A Jastrow factor for the transverse-field Ising model on an infinite decorated chain of three sites per cell

Each site has a spin ½ with Pauli matrices X, Y, Z, and a string is a product of these. H is the sum of h over all shifts of the site numbers by multiples of 3. Enclose the ground-state energy per cell, e₀, for
  (a) h = 2Z₁Z₃ + Z₁Z₅ + 2Z₂Z₃ + Z₂Z₄ − X₁ − X₂ − 4X₃
  (b) h = 3Z₁Z₃ + 4Z₁Z₅ + 3Z₂Z₃ + 4Z₂Z₄ − X₁ − X₂ − X₃
  (c) h = −3Z₁Z₃ − 3Z₁Z₅ − 3Z₂Z₃ − 3Z₂Z₄ − 5X₁ − 5X₂ − X₃

Bounds are rounded outwards (lower ones down, upper ones up). Percentages come from the rounded numbers as printed.

(a) Call a bond broken if its ZZ term is positive, and let ψ be the product of a factor x for each broken bond. No off-diagonal element of H is positive, so the least value of Hψ/ψ is a lower bound (Barta). Flipping a spin multiplies ψ by x for each of its bonds that breaks, and by 1/x for each that heals. Divide the size of each ZZ coupling into shares for its first and second site. Then Hψ/ψ is a sum over sites of a field term, the coefficient of X times those factors, and a bond term, the shares of the broken bonds minus those of the others. Each site can be minimized separately. Take
bond | x | shares of its two sites
1–3 | 2/3 | 1/4, 7/4
1–5 | 3/4 | 1/2, 1/2
2–3 | 2/3 | 1/4, 7/4
2–4 | 3/4 | 1/2, 1/2
Each line names a site's bonds, up to shifts, and gives its field term plus its bond term for every pattern, in binary order with 1 for broken (00, 01, 10, 11 for two bonds):
  sites 1 (2–4, 1–3, 1–5) and 2 (1–5, 2–3, 2–4), x = (3/4, 2/3, 3/4), shares (1/2, 1/4, 1/2): −3/8 − 5/4, −2/3 − 1/4, −27/32 − 3/4, −3/2 + 1/4, −2/3 − 1/4, −32/27 + 3/4, −3/2 + 1/4, −8/3 + 5/4; least −13/8
  site 3 (1–3, 2–3), x = (2/3, 2/3), shares (7/4, 7/4): −16/9 − 7/2, −4, −4, −9 + 7/2; least −11/2
So e₀ ≥ −13/8 − 13/8 − 11/2 = −35/4 = −8.75.

For an upper bound, take these blocks side by side (unnormalized, with Z = 1 on ↑), repeated every six sites:
  |↑⟩ + 6|↓⟩ on site 1, with ⟨X₁⟩ = 12/37, ⟨Z₁⟩ = −35/37
  |↑↑⟩ + |↑↓⟩ + 7|↓↑⟩ + 3|↓↓⟩ on sites 2 and 3, with ⟨X₂⟩ = 1/3, ⟨Z₂⟩ = −14/15, ⟨X₃⟩ = 11/15, ⟨Z₃⟩ = 2/3, ⟨Z₂Z₃⟩ = −2/3
  6|↑⟩ + |↓⟩ on site 4, with ⟨X₄⟩ = 12/37, ⟨Z₄⟩ = 35/37
  3|↑↑⟩ + 7|↑↓⟩ + |↓↑⟩ + |↓↓⟩ on sites 5 and 6, with ⟨X₅⟩ = 1/3, ⟨Z₅⟩ = 14/15, ⟨X₆⟩ = 11/15, ⟨Z₆⟩ = ⟨Z₅Z₆⟩ = −2/3
A term's mean is the product of its parts' means in the blocks. The terms of h and of its shift by 3 give e₀ ≤ [2·(−35/37)·(2/3) + (−35/37)·(14/15) + 2·(−2/3) + (−14/15)·(35/37) − 12/37 − 1/3 − 4·(11/15) + 2·(35/37)·(−2/3) + (35/37)·(−14/15) + 2·(−2/3) + (14/15)·(−35/37) − 12/37 − 1/3 − 4·(11/15)]/2 = −1471/185 ≤ −7.9513.

Hence −8.75 ≤ e₀ ≤ −7.9513, a gap of 10% of the trial energy's depth below the spectrum's mean (at 0). A ring of 12 sites gives −7.985 (uncertified).

(b) Take
bond | x | shares of its two sites
1–3 | 1/3 | 3/4, 9/4
1–5 | 3/5 | 2, 2
2–3 | 1/3 | 3/4, 9/4
2–4 | 3/5 | 2, 2
The site terms are
  sites 1 (2–4, 1–3, 1–5) and 2 (1–5, 2–3, 2–4), x = (3/5, 1/3, 3/5), shares (2, 3/4, 2): −3/25 − 19/4, −1/3 − 3/4, −27/25 − 13/4, −3 + 3/4, −1/3 − 3/4, −25/27 + 13/4, −3 + 3/4, −25/3 + 19/4; least −487/100
  site 3 (1–3, 2–3), x = (1/3, 1/3), shares (9/4, 9/4): −1/9 − 9/2, −1, −1, −9 + 9/2; least −83/18
So e₀ ≥ −487/100 − 487/100 − 83/18 = −3229/225 ≥ −14.3512.

For an upper bound, take these blocks side by side, repeated every six sites:
  |↑↓↓⟩ on sites 1, 3 and 5, with ⟨X₁⟩ = ⟨X₃⟩ = ⟨X₅⟩ = 0, ⟨Z₁⟩ = 1, ⟨Z₃⟩ = ⟨Z₅⟩ = ⟨Z₁Z₃⟩ = ⟨Z₁Z₅⟩ = −1
  |↓↑↑⟩ on sites 4, 6 and 8, with ⟨X₄⟩ = ⟨X₆⟩ = ⟨X₈⟩ = 0, ⟨Z₄⟩ = ⟨Z₄Z₆⟩ = ⟨Z₄Z₈⟩ = −1, ⟨Z₆⟩ = ⟨Z₈⟩ = 1
The terms of h and of its shift by 3 give e₀ ≤ [3·(−1) + 4·(−1) + 3·(−1) + 4·(−1) + 3·(−1) + 4·(−1) + 3·(−1) + 4·(−1)]/2 = −14.

Hence −14.3512 ≤ e₀ ≤ −14, a gap of 2.5% of the trial energy's depth below the spectrum's mean (at 0). A ring of 12 sites gives −14.174.

(c) Take
bond | x | shares of its two sites
1–3 | 3/5 | 5/2, 1/2
1–5 | 4/5 | 3/2, 3/2
2–3 | 3/5 | 5/2, 1/2
2–4 | 4/5 | 3/2, 3/2
The site terms are
  sites 1 (2–4, 1–3, 1–5) and 2 (1–5, 2–3, 2–4), x = (4/5, 3/5, 4/5), shares (3/2, 5/2, 3/2): −48/25 − 11/2, −3 − 5/2, −16/3 − 1/2, −25/3 + 5/2, −3 − 5/2, −75/16 + 1/2, −25/3 + 5/2, −625/48 + 11/2; least −361/48
  site 3 (1–3, 2–3), x = (3/5, 3/5), shares (1/2, 1/2): −9/25 − 1, −1, −1, −25/9 + 1; least −16/9
So e₀ ≥ −361/48 − 361/48 − 16/9 = −1211/72 ≥ −16.8195.

For an upper bound, take these blocks side by side, repeated every three sites:
  4|↑⟩ + |↓⟩ on site 1, with ⟨X₁⟩ = 8/17, ⟨Z₁⟩ = 15/17
  4|↑⟩ + |↓⟩ on site 2, with ⟨X₂⟩ = 8/17, ⟨Z₂⟩ = 15/17
  7|↑⟩ + |↓⟩ on site 3, with ⟨X₃⟩ = 7/25, ⟨Z₃⟩ = 24/25
This gives ⟨h⟩ = −3·(15/17)·(24/25) − 3·(15/17)·(15/17) − 3·(15/17)·(24/25) − 3·(15/17)·(15/17) − 5·(8/17) − 5·(8/17) − 7/25 ≤ −14.7395.

Hence −16.8195 ≤ e₀ ≤ −14.7395, a gap of 14% of the trial energy's depth below the spectrum's mean (at 0). A ring of 12 sites gives −14.869.